Extinction rate of a population with double branching and death by isolation

Each site of an infinite chain is empty (0) or holds a particle (1). Strings of adjacent sites change as follows:
1 → 0 at rate 1
010 → 111 at rate 2
010 → 000 at rate 0.25
Bound the gap α above the empty state: the supremum of the rates at which the mean particle number decays exponentially from every finite start.

Bounds are rounded outwards (lower ones down, upper ones up). The percentage width comes from the printed bounds.

Let [w] count the occurrences of a pattern w, with * for any site, and let a prime denote the expected rate of change. Empty sites can be eliminated, as in [10] = [1] − [11]. Then
[1]′ = 2.75[1] − 7.5[11] + 3.75[111]
[11]′ = 4[1] − 10[11] + 4[1*1] − 2[1*11] − 2[11*1] + 4[1111]
[111]′ = 2[1] − 4[11] + 4[1*1] − 5[111] − 4[11*11] + 4[11111]

Lower bounds. These equations need not close. It is enough to find a combination F, at least a multiple of the particle number, with F′ ≤ −γF in every finite configuration; then α ≥ γ.
- F = [1] has F′ = 2.75[1] − 7.5[11] + 3.75[111]. On the configurations 1, 11, 101, 111, 1001, 1011, 1101, 1111, −F′/F is −2.75, 1.00, −2.75, 1.00, −2.75, −0.25, −0.25, 1.00. In general −F′ + 2.75F = 3.75[11] + 3.75[011] ≥ 0, which does not show decay.
- F = 12[1] − 7[11] = 5[1] + 7[01] has F′ = 5[1] − 20[11] − 28[1*1] + 45[111] + 14[1*11] + 14[11*1] − 28[1111]. On the configurations 1, 11, 101, 111, 1001, 1011, 1101, 1111, −F′/F is −0.42, 0.59, 0.75, 0.36, −0.42, 0.66, 0.66, 0.22. In general −F′ + 0.42F = 0.04[1] + 0.06[11] + 3[011] + 14[101] + 14[0011] + 14[0101] ≥ 0, which does not show decay.
- F = 50[1] − 44[11] + 14[111] = 20[1] + 16[01] + 14[010] has F′ = −10.5[1] + 9[11] − 120[1*1] + 117.5[111] + 88[1*11] + 88[11*1] − 176[1111] − 56[11*11] + 56[11111]. On the configurations 1, 11, 101, 111, 1001, 1011, 1101, 1111, −F′/F is 0.21, 0.21, 1.41, 0.21, 0.21, 0.51, 0.51, 0.21. In general −F′ − 0.2F = 0.5[01] + 0.3[101] + 0.3[0011] + 32[0101] + 31.7[1010] + 56[01010] ≥ 0, so α ≥ 0.2.

Upper bounds. Ending the process once its particles span more than 3 sites only speeds the decay. The shapes 1, 11, 101, 111 then have the generator G = [[−3.25,0,0,2], [2,−2,0,0], [2.5,0,−6.5,0], [0,2,1,−3]]. The vector f = (27, 38, 11, 36) has −Gf = (15.75, 22, 4, 21) ≤ 0.584f, so α ≤ 0.584. Widths 2, 4, 6, 9, 12 with f optimized give 2.00, 0.409, 0.339, 0.3179, 0.31490 (the last in 4 s).

An F with F′ ≥ −γF likewise gives α ≤ γ. Linear programs over the patterns up to each length, verified in integers, give:
length | α ≥ | α ≤ | seconds
1 | fails (≈ −2.8) | 1.00 | 0.2
2 | fails (≈ −0.41) | 0.723 | 0.2
3 | 0.211 | 0.517 | 0.2
4 | 0.289 | 0.419 | 0.2
5 | 0.3091 | 0.362 | 0.3
6 | 0.3131 | 0.337 | 0.6
8 | 0.31432 | 0.3198 | 10

So 0.31432 ≤ α ≤ 0.31490, a width of 0.18% of the upper bound. Of the lengths tried, 3 is the first to prove exponential extinction.